Relaxation rate of a birth–death process with stimulated and spontaneous emission

A count n = 0, 1, 2, … rises by one at rate b(n) = 4(n + 1) (stimulated and spontaneous emission) and falls by one at rate d(n) = n(n + 1) (recombination with an excess partner). Bound the generator's gap Δ, with no cut-off on n.

Bounds are rounded outwards (lower ones down, upper ones up), and the constant B in Hardy's inequality is rounded up. Percentages come from the printed bounds.

For any observable f, the differences f(n+1) − f(n) decay under a tridiagonal matrix whose row n is −d(n), a(n) = b(n) + d(n+1), −b(n+1). Constants drop out, so its lowest level is Δ. A positive trial vector with successive ratios v(n) gives Chen's Barta-type bound Δ ≥ inf κ(n), κ = a(n) − d(n)/v(n−1) − b(n+1)v(n).
With v = 1, κ = 2n − 2, and runs −2, 0, 2, 4, 6, 8, …. Its least value is at n = 0, and gives no bound.

From π(n+1)/π(n) = b(n)/d(n+1), the equilibrium π runs 0.075, 0.149, 0.199, 0.199, 0.159, 0.106, 0.061, 0.030, 0.013, 0.0054, …, with median 3. Hardy's inequality gives Δ ≥ 1/(4B), where B is the largest product of a tail's probability and the resistance Σ1/(πb) between it and the median. From the unrounded π, the largest on each side are 0.0746 × 4.61 for n ≤ 0 and 0.219 × 0.628 for n ≥ 5. So Δ ≥ 1/(4 × 0.344) ≥ 0.726.

To force κ ≥ x, take p(n) = b(n+1)v(n) from the pivots p(n) = a(n) − x − b(n)d(n)/p(n−1):
n | b | d | a | p at x = 2.79, rounded down | at 2.8, up
0 | 4 | 0 | 6 | 3.21 | 3.2
1 | 8 | 2 | 14 | 6.225 | 6.2
2 | 12 | 6 | 24 | 9.643 | 9.588
3 | 16 | 12 | 36 | 13.29 | 13.18
4 | 20 | 20 | 50 | 17.11 | 16.86
5 | 24 | 30 | 66 | 21.12 | 20.5
6 | 28 | 42 | 84 | 25.52 | 23.84
7 | 32 | 56 | 104 | 30.99 | 26.04
8 | 36 | 72 | 126 | 39.57 | 23.67
9 | 40 | 90 | 150 | 56.23 | −4.891
10 | 44 | 110 | 176 | – | –
As p(9) ≥ b(10), continue with v = 1. Then κ(10 + j) − 2.79 ≥ 2j + 15.21 ≥ 0, so Δ ≥ 2.79. The pivot −4.891 shows that a finite block has a level at or below 2.8, so Δ ≤ 2.8.

The same two tests, with x optimized:
pivots kept | tail v | Δ ≥ | Δ ≤ | width over the best upper bound | seconds
2 | 1 | none | 4.35 | – | 0.02
4 | 1 | 1.82 | 3.28 | 52% | 0.02
6 | 1 | 2.65 | 2.93 | 10% | 0.02
8 | 1 | 2.780 | 2.822 | 1.5% | 0.02
10 | 1 | 2.7940 | 2.7989 | 0.18% | 0.02
12 | 1 | 2.79521 | 2.79564 | 0.015% | 0.02
14 | 1 | 2.79529 | 2.79533 | 0.0014% | 0.02

So 2.79529 ≤ Δ ≤ 2.79533, a width of 0.0014% of the upper bound. Hardy reaches 26% of that bound. The test function n has ⟨b⟩/Var n ≈ 16.3/3.77, about 1.55 times that bound (uncertified).